Free energy of a lattice gas with plaquette interactions

Each site of the infinite square lattice is empty (0) or occupied (1). Every 2×2 block has Boltzmann weight 2 with no particle or four particles; 1 with one particle, just an adjacent pair or three particles; and is otherwise forbidden. Bound κ = lim Z^(1/N), where Z sums these weights on a rectangle of N sites with free boundaries. The free energy per site is −kT ln κ.

Bounds are rounded outwards (lower ones down, upper ones up). Gaps and percentages come from the printed numbers.

Let λₙ and μₙ be the growth factors of Z per row on an open strip and on a cylinder, with rows of n sites. Building Z column by column instead uses a matrix S that is symmetric, because the weights are mirror symmetric. Rayleigh's principle for S, with half of a strip as trial vector, gives κ^(n−m) ≥ λₙ/λₘ for odd m < n, and tr Sⁿ gives κⁿ ≤ μₙ for even n (Calkin–Wilf).

Each growth factor is the top eigenvalue of a transfer matrix T. Rows equivalent under spatial symmetry or exchanging 0 with 1 form one class. Entry (i, j) sums the weights of all rows of class j that can follow one of class i. Rows that are forbidden, or that nothing can follow, are left out.

Strip of 1, on 0 alone: λ₁ = 2.
Strip of 2, on 00, 01: T = [3 2; 2 1], so λ₂ = 2 + √5 ≈ 4.2361.
Cylinder of 2, joined both ways round, on 00, 01: T = [5 2; 2 1], so μ₂ = 3 + 2√2 ≈ 5.8284.
Strip of 3, on 000, 001, 010: T = [5 6 2; 3 4 1; 2 2 1] has the characteristic factor x² − 10x + 5, so λ₃ = 5 + 2√5 ≈ 9.4721.
Cylinder of 3, on 000, 001: T = [9 9; 3 4], so μ₃ = (13 + √133)/2 ≈ 12.266.
Strip of 4, on 0000, 0001, 0010, 0011, 0101, 0110: T = [9 10 6 4 2 3; 5 7 3 3 1 2; 3 3 3 2 1 1; 4 6 4 4 1 2; 2 2 2 1 1 0; 3 4 2 2 0 2] maps (58, 36, 21, 34, 13, 22) to (1236, 764, 448, 725, 277, 472), so 764/36 ≤ λ₄ ≤ 472/22. Numerically, λ₄ ≈ 21.296.
Cylinder of 4, on 0000, 0001, 0011, 0101: T = [17 20 8 2; 5 8 4 1; 4 8 6 0; 2 4 0 1] maps (46, 16, 15, 6) to (1234, 424, 402, 162), so 424/16 ≤ μ₄ ≤ 162/6. Numerically, μ₄ ≈ 26.733.
Strip of 5, on 00000, 00001, 00010, 00011, 00100, 00101, 00110, 01001, 01010, 01110: T = [17 18 10 12 5 6 8 6 2 5; 9 13 4 9 3 4 5 3 1 4; 5 4 6 7 1 2 4 3 1 1; 6 9 7 13 2 3 7 4 1 3; 5 6 2 4 4 4 4 2 1 2; 3 4 2 3 2 3 1 1 1 1; 4 5 4 7 2 1 6 3 0 2; 3 3 3 4 1 1 3 3 0 0; 2 2 2 2 1 2 0 0 1 1; 5 8 2 6 2 2 4 0 1 4] maps (37, 23, 13, 21, 13, 8, 13, 8, 5, 14) to (1770, 1094, 626, 1013, 618, 382, 626, 387, 236, 676), so 236/5 ≤ λ₅ ≤ 387/8. Numerically, λ₅ ≈ 47.917.
Cylinder of 6, on 000000, 000001, 000011, 000101, 000111, 001001, 001011, 010101: T = [65 102 60 30 24 15 24 2; 17 33 28 13 13 6 12 1; 10 28 39 8 20 6 12 0; 5 13 8 9 6 1 4 1; 8 26 40 12 26 2 8 1; 5 12 12 2 2 6 8 0; 4 12 12 4 4 4 7 0; 2 6 0 6 3 0 0 1] maps (238, 79, 72, 27, 70, 27, 26, 10) to (31387, 10414, 9490, 3597, 9254, 3566, 3442, 1332), so 9490/72 ≤ μ₆ ≤ 3597/27. Numerically, μ₆ ≈ 131.94.

Each eigenvalue lies between a Rayleigh quotient and the largest ratio (Tv)ᵢ/vᵢ of a positive vector (Collatz–Wielandt), and what follows uses those enclosures unrounded, or the exact values. The table skips some odd n, takes the best m, and gives the least gap so far in ln κ over the estimated entropy, Δ ≈ 0.46 per site.
n | m | κ ≥ | κ ≤ | gap/Δ | time
2 | 1 | 2.1180 | 2.4143 | 28% | <0.01 s
3 | 1 | 2.1762 | – | 23% | <0.01 s
4 | 3 | 2.2483 | 2.2739 | 2.5% | <0.01 s
5 | 3 | 2.2491 | – | 2.4% | <0.01 s
6 | 5 | 2.2503 | 2.2563 | 0.58% | <0.01 s
8 | 7 | 2.2505 | 2.2524 | 0.18% | <0.01 s
10 | 9 | 2.25056 | 2.25120 | 0.062% | 0.01 s
12 | 11 | 2.25057 | 2.25081 | 0.023% | 0.04 s
14 | 13 | 2.250572 | 2.250665 | 0.0090% | 0.2 s
16 | 15 | 2.250572 | 2.250610 | 0.0037% | 0.8 s

In ln κ, the row n = 4 lies 0.22% of Δ below the best lower bound and 2.2% above the best upper one, whereas the naive λ₄^(1/4) = 2.148 lies 10% below the lower.

Altogether 0.811184 ≤ ln κ ≤ 0.811202. Averaging each interaction independently, like Pauling, gives κ ≈ 2 = 2.0000, whose logarithm lies 26% of Δ below the lower bound.